Two-electron density-matrix bounds for dichlorine monoxide (Cl₂O), (20e, 12o)

The model geometry is C2v, with these bond lengths in Å: each Cl–O 1.71. Angle: Cl1–O–Cl2 112°. H is the Coulomb Hamiltonian of 20 electrons in the 12 natural orbitals of a ¹A₁ CASSCF/cc-pVDZ solution, with 11 inner orbitals (5 a₁, 1 a₂, 1 b₁, 4 b₂) kept full. This finite model is defined by its integrals in double precision, and its lower bounds say nothing about the continuum.

Orbitals (C2v labels; main atomic weights):
1 (b₁): π(Cl–O); Cl 3p 80%, O 2p 20%
2 (a₂): nonbonding π; Cl 3p 100%
3 (a₁): mainly s; Cl 3s 81%, O 2s 19%
4 (b₂): mixed; Cl 3s 52%, Cl 3p 44%
5 (a₁): nonbonding; Cl 3p 88%
6 (b₂): nonbonding; Cl 3p 57%, Cl 3s 43%
7 (b₁): π*(Cl–O); O 2p 79%, Cl 3p 20%
8 (a₁): mainly s; O 2s 68%, Cl 3p 15%
9 (b₂): σ(Cl–O); O 2p 51%, Cl 3p 48%
10 (a₁): σ(Cl–O); O 2p 62%, Cl 3p 37%
11 (a₁): σ*(Cl–O); Cl 3p 55%, O 2p 30%
12 (b₂): σ*(Cl–O); Cl 3p 50%, O 2p 43%

The determinant Φ with occupations |222222222200⟩ lies at −993.7104 hartree. E is H's lowest singlet eigenvalue, in millihartree (mEh) from there, and −E will be called the correlation energy. How closely does each positivity condition bound E, and what does it forbid?

Energy bounds are rounded outwards (lower ones down, upper ones up). The gaps and percentages that follow come from the printed numbers, and are rounded down where marked ≥.

⟨H⟩ is linear in the one- and two-electron density matrices (the moments), so its minimum under conditions that every state obeys is a lower bound, here certified in interval arithmetic. The minimizing moments are called the optimum. With annihilators a, occupations n = a†a and their total N, ⟨B†B⟩ ≥ 0 for any linear combination B of monomials aa (D), a†a† (Q) or a†a (G). For aaa (T1) or a†aa (T2), the three-electron terms cancel in ⟨B†B + BB†⟩ ≥ 0. The moments are spin-invariant, and obey the sum rules ⟨X(N − 20)⟩ = ⟨XS_z⟩ = 0 for X = 1 or a†a. So the 20 electrons form 55 singlet and 135 triplet pairs, and the 4 holes 3 and 3. The 1,515 distinct moments fill blocks of these sizes.
operators | A₁ | A₂ | B₁ | B₂
D, Q, spin 0 | 29 | 13 | 14 | 22
D, Q, spin 1 | 17 | 13 | 14 | 22
G, spin 0 | 46 | 26 | 28 | 44
G, spin 1 | 46 | 26 | 28 | 44
T1, spin 1/2 | 161 | 125 | 126 | 160
T1, spin 3/2 | 53 | 57 | 52 | 58
T2, spin 1/2 | 488 | 376 | 380 | 484
T2, spin 3/2 | 214 | 182 | 178 | 218

H couples Φ by V = 228 mEh to a function with occupations |222222221111⟩ that lies Δ = 1326 above it, so those two alone reach about Δ/2 − √(V² + Δ²/4) = −38. Full CI (480 ¹A₁ functions) gives a state Ψ with the leading weights |222222222200⟩ 0.936, |222222221111⟩ 0.025, |222222222020⟩ 0.015, |222222220202⟩ 0.011, |222222220220⟩ 0.0028, |222222222002⟩ 0.0019 and occupations 2.000, 2.000, 1.999, 1.999, 1.999, 1.999, 1.998, 1.996, 1.943, 1.937, 0.070, 0.061. Ψ proves E ≤ −88.922 and is numerically exact, so a lower bound's gap to that is its own slack. Among cheaper upper bounds, CISD (76 functions) gives −85.4 and CISDT (251 functions) gives −86.2.

In the ladder, Pauli caps each spin orbital at one electron. An eigenvalue is the least value of a condition's mean square over B with coefficients of norm 1, and the last column has those below −10⁻⁵ of the next two conditions, at each optimum.
conditions | E ≥ | gap | gap over −E | seconds | eigenvalues
D | −34774 | 34685.078 | 39006% | 1.5 | Q −5.7, G −47
D+Pauli | −25110 | 25021.078 | 28138% | 2.1 | Q −1.0, G −16
DQ | −250.6 | 161.678 | 182% | 2.4 | G −0.46, T1 −0.21
DG | −154.7 | 65.778 | 74% | 3.1 | Q −0.18, T1 −0.084
DQG | −92.92 | 3.998 | 4.5% | 3.8 | T1 −0.0027, T2 −0.0055
DQG+T1 | −92.51 | 3.588 | 4.0% | 8.4 | T2 −0.0039
DQG+T2 | −89.159 | 0.237 | 0.27% | 77 | –
DQG+T1+T2 | −89.159 | 0.237 | 0.27% | 89 | –

D alone lets orbital 3 [mainly s] hold 5.64 electrons, and Pauli closes 28% of the D gap.

The D+Pauli optimum violates Q, for example on orbital 8 [mainly s]. For B = a†₈↑a†₈↓, B†B = (1−n₈↑)(1−n₈↓) = 1 − n₈↑ − n₈↓ + n₈↑n₈↓ has the mean 0.001 in Ψ, but −0.886 in that optimum. In all, Q closes 99.4% of the D+Pauli gap. Imposing this inequality alone gains next to nothing.

The DQ optimum violates G, for example on orbitals 9, 10 [σ(Cl–O)] and 11, 12 [σ*(Cl–O)]. Take B₁ = a†₁₁↑a₁₀↑, B₂ = a†₁₁↓a₁₀↓ and B₃ = a†₉↑a₁₂↑.
rounded mean of | Ψ | DQ
B₁†B₁ = n₁₀↑(1−n₁₁↑) = n₁₀↑ − n₁₀↑n₁₁↑ | 0.960 | 0.901
B₂†B₂ = n₁₀↓(1−n₁₁↓) = n₁₀↓ − n₁₀↓n₁₁↓ | 0.960 | 0.901
B₃†B₃ = (1−n₉↑)n₁₂↑ = n₁₂↑ − n₉↑n₁₂↑ | 0.022 | 0.092
B₁†B₂ = a†₁₀↑a₁₁↑a†₁₁↓a₁₀↓ = −a†₁₀↑a†₁₁↓a₁₁↑a₁₀↓ | 0.006 | 0.000
B₁†B₃ = a†₁₀↑a₁₁↑a†₉↑a₁₂↑ = −a†₉↑a†₁₀↑a₁₂↑a₁₁↑ | 0.032 | 0.283
B₂†B₃ = a†₁₀↓a₁₁↓a†₉↑a₁₂↑ = −a†₉↑a†₁₀↓a₁₂↑a₁₁↓ | 0.090 | 0.288
For B = B₁ + B₂ − 3B₃, the last column gives ⟨B†B⟩ = 0.901 + 0.901 + 9×0.092 + 2×0.000 − 6×0.283 − 6×0.288 = −0.796, against 1.398 in Ψ. In all, G closes 98% of the DQ gap. Imposing this 3×3 block alone gives E ≥ −230.6, or 13% of the gain from G. All of G on these 4 orbitals gives E ≥ −130.9, or 76% of that gain.

The DG optimum violates Q, for example on orbitals 2 [nonbonding π] and 7 [π*(Cl–O)]. Take B₁ = a†₂↑a†₂↓ and B₂ = a†₇↑a†₇↓.
rounded mean of | Ψ | DG
B₁†B₁ = (1−n₂↑)(1−n₂↓) = 1 − n₂↑ − n₂↓ + n₂↑n₂↓ | 0.000 | 0.008
B₂†B₂ = (1−n₇↑)(1−n₇↓) = 1 − n₇↑ − n₇↓ + n₇↑n₇↓ | 0.001 | 0.007
B₁†B₂ = a₂↓a₂↑a†₇↑a†₇↓ = a†₇↑a†₇↓a₂↓a₂↑ | 0.000 | −0.043
In the last column the cross term's size exceeds the Cauchy–Schwarz limit √(0.008×0.007) = 0.007. For B = B₁ + B₂, ⟨B†B⟩ = 0.008 + 0.007 − 2×0.043 = −0.071, against 0.001 in Ψ. In all, Q closes 94% of the DG gap. Imposing this 2×2 block alone gives E ≥ −154.0, or 1.1% of the gain from Q. All of Q on these 2 orbitals gives E ≥ −153.3, or 2.3% of that gain.

The DQG optimum violates T1, for example on orbitals 7 [π*(Cl–O)], 8 [mainly s], 9, 10 [σ(Cl–O)] and 11, 12 [σ*(Cl–O)]. Take B₁ = a₉↑a₇↓a₇↑, B₂ = a₉↑a₈↓a₈↑, B₃ = a₁₂↑a₁₁↓a₁₀↑ and B₄ = a₁₂↓a₁₂↑a₉↑, with {B₁†, B₃} = {B₂†, B₃} = 0 (braces are anticommutators).
rounded mean of | Ψ | DQG
{B₁†, B₁} = n₇↑n₇↓n₉↑ + (1−n₇↑)(1−n₇↓)(1−n₉↑) = 1 − n₇↑ − n₇↓ − n₉↑ + n₇↑n₇↓ + n₇↑n₉↑ + n₇↓n₉↑ | 0.97048 | 0.96984
{B₂†, B₂} = n₈↑n₈↓n₉↑ + (1−n₈↑)(1−n₈↓)(1−n₉↑) | 0.96938 | 0.96817
{B₃†, B₃} = n₁₀↑n₁₁↓n₁₂↑ + (1−n₁₀↑)(1−n₁₁↓)(1−n₁₂↑) | 0.01710 | 0.01740
{B₄†, B₄} = n₉↑n₁₂↑n₁₂↓ + (1−n₉↑)(1−n₁₂↑)(1−n₁₂↓) | 0.00712 | 0.00387
{B₁†, B₂} = [n₉↑ + (1−n₉↑)]a†₇↑a†₇↓a₈↓a₈↑ = a†₇↑a†₇↓a₈↓a₈↑ | 0.00094 | 0.00159
{B₁†, B₄} = [n₉↑ + (1−n₉↑)]a†₇↑a†₇↓a₁₂↓a₁₂↑ = a†₇↑a†₇↓a₁₂↓a₁₂↑ | −0.01637 | −0.02262
{B₂†, B₄} = [n₉↑ + (1−n₉↑)]a†₈↑a†₈↓a₁₂↓a₁₂↑ = a†₈↑a†₈↓a₁₂↓a₁₂↑ | −0.03123 | −0.03700
{B₃†, B₄} = −[n₁₂↑ + (1−n₁₂↑)]a†₁₀↑a†₁₁↓a₁₂↓a₉↑ = −a†₁₀↑a†₁₁↓a₁₂↓a₉↑ | −0.00856 | −0.00594
For B = B₁ + 2B₂ + 16B₃ + 46B₄, the last column gives ⟨B†B + BB†⟩ = 0.96984 + 4×0.96817 + 256×0.01740 + 2116×0.00387 + 4×0.00159 − 92×0.02262 − 184×0.03700 − 1472×0.00594 = −0.14052, against 4.44260 in Ψ. In all, T1 closes 10% of the DQG gap. Imposing this 4×4 block alone gains next to nothing. All of T1 on these 6 orbitals gives E ≥ −92.85, or 17% of the gain from T1.

The DQG optimum violates T2, for example on orbitals 9, 10 [σ(Cl–O)] and 12 [σ*(Cl–O)]. Take B₁ = a†₉↓a₁₂↑a₁₀↑ and B₂ = a†₁₀↓a₁₂↑a₉↑.
rounded mean of | Ψ | DQG
{B₁†, B₁} = (1−n₉↓)n₁₀↑n₁₂↑ + n₉↓(1−n₁₀↑)(1−n₁₂↑) = n₉↓ − n₉↓n₁₀↑ − n₉↓n₁₂↑ + n₁₀↑n₁₂↑ | 0.0269 | 0.0318
{B₂†, B₂} = n₉↑(1−n₁₀↓)n₁₂↑ + (1−n₉↑)n₁₀↓(1−n₁₂↑) | 0.0052 | 0.0010
{B₁†, B₂} = −[n₁₂↑ + (1−n₁₂↑)]a†₁₀↑a†₁₀↓a₉↓a₉↑ = −a†₁₀↑a†₁₀↓a₉↓a₉↑ | −0.0111 | −0.0098
In the last column the cross term's size exceeds the Cauchy–Schwarz limit √(0.0318×0.0010) = 0.0056. For B = B₁ + 3B₂, ⟨B†B + BB†⟩ = 0.0318 + 9×0.0010 − 6×0.0098 = −0.0180, against 0.0071 in Ψ. In all, T2 closes 94% of the DQG gap. Imposing this 2×2 block alone gives E ≥ −92.85, or 1.9% of the gain from T2. All of T2 on these 3 orbitals gives E ≥ −92.71, or 5.6% of that gain.

The DQG+T1 optimum violates T2, for example on orbitals 10 [σ(Cl–O)] and 11, 12 [σ*(Cl–O)]. Take B₁ = a†₁₀↓a₁₁↑a₁₀↑ and B₂ = a†₁₂↓a₁₂↑a₁₁↑.
rounded mean of | Ψ | DQG+T1
{B₁†, B₁} = n₁₀↑(1−n₁₀↓)n₁₁↑ + (1−n₁₀↑)n₁₀↓(1−n₁₁↑) = n₁₀↓ − n₁₀↑n₁₀↓ + n₁₀↑n₁₁↑ − n₁₀↓n₁₁↑ | 0.0074 | 0.0082
{B₂†, B₂} = n₁₁↑n₁₂↑(1−n₁₂↓) + (1−n₁₁↑)(1−n₁₂↑)n₁₂↓ | 0.0027 | 0.0014
{B₁†, B₂} = −[n₁₁↑ + (1−n₁₁↑)]a†₁₀↑a†₁₂↓a₁₂↑a₁₀↓ = −a†₁₀↑a†₁₂↓a₁₂↑a₁₀↓ | −0.0036 | −0.0043
In the last column the cross term's size exceeds the Cauchy–Schwarz limit √(0.0082×0.0014) = 0.0034. For B = B₁ + 2B₂, ⟨B†B + BB†⟩ = 0.0082 + 4×0.0014 − 4×0.0043 = −0.0034, against 0.0038 in Ψ. In all, T2 closes 93% of the DQG+T1 gap. Imposing this 2×2 block alone gives E ≥ −92.49, or 0.6% of the gain from T2. All of T2 on these 3 orbitals gives E ≥ −92.45, or 1.8% of that gain.

The optima's moments, here and above, are uncertified. In this selection, n with no arrow counts both spins, and S is an orbital's spin.
rounded mean of | Ψ | DQG+T1+T2 | DQG+T1 | DQG | DQ
n₁ | 2.000 | 2.000 | 1.999 | 2.000 | 2.000
n₂ | 2.000 | 2.000 | 1.999 | 1.999 | 2.000
n₃ | 1.999 | 1.999 | 1.999 | 1.999 | 1.998
n₄ | 1.999 | 1.999 | 1.999 | 1.999 | 1.997
n₅ | 1.999 | 1.999 | 1.998 | 1.998 | 1.997
n₆ | 1.999 | 1.999 | 1.998 | 1.998 | 1.994
n₇ | 1.998 | 1.998 | 1.997 | 1.996 | 1.998
n₈ | 1.996 | 1.996 | 1.996 | 1.996 | 1.993
n₉ | 1.943 | 1.943 | 1.941 | 1.940 | 1.816
n₁₀ | 1.937 | 1.937 | 1.934 | 1.933 | 1.814
n₁₁ | 0.070 | 0.070 | 0.075 | 0.075 | 0.198
n₁₂ | 0.061 | 0.062 | 0.066 | 0.067 | 0.196
a†₁₁↑a†₁₁↓a₁₀↓a₁₀↑ | −0.123 | −0.124 | −0.131 | −0.134 | −0.281
a†₁₂↑a†₁₂↓a₉↓a₉↑ | −0.107 | −0.108 | −0.118 | −0.120 | −0.280
a†₁₁↑a†₁₁↓a₉↓a₉↑ | −0.052 | −0.052 | −0.044 | −0.042 | −0.024
S₁₁·S₁₂ | −0.016 | −0.017 | −0.017 | −0.016 | −0.001
S₉·S₁₀ | −0.016 | −0.016 | −0.017 | −0.017 | −0.004

So −89.159 ≤ E ≤ −88.922. CISD provably holds at least 85.4/92.92 ≥ 91.9% of the correlation energy by DQG, and 85.4/89.159 ≥ 95.7% by DQG+T1+T2.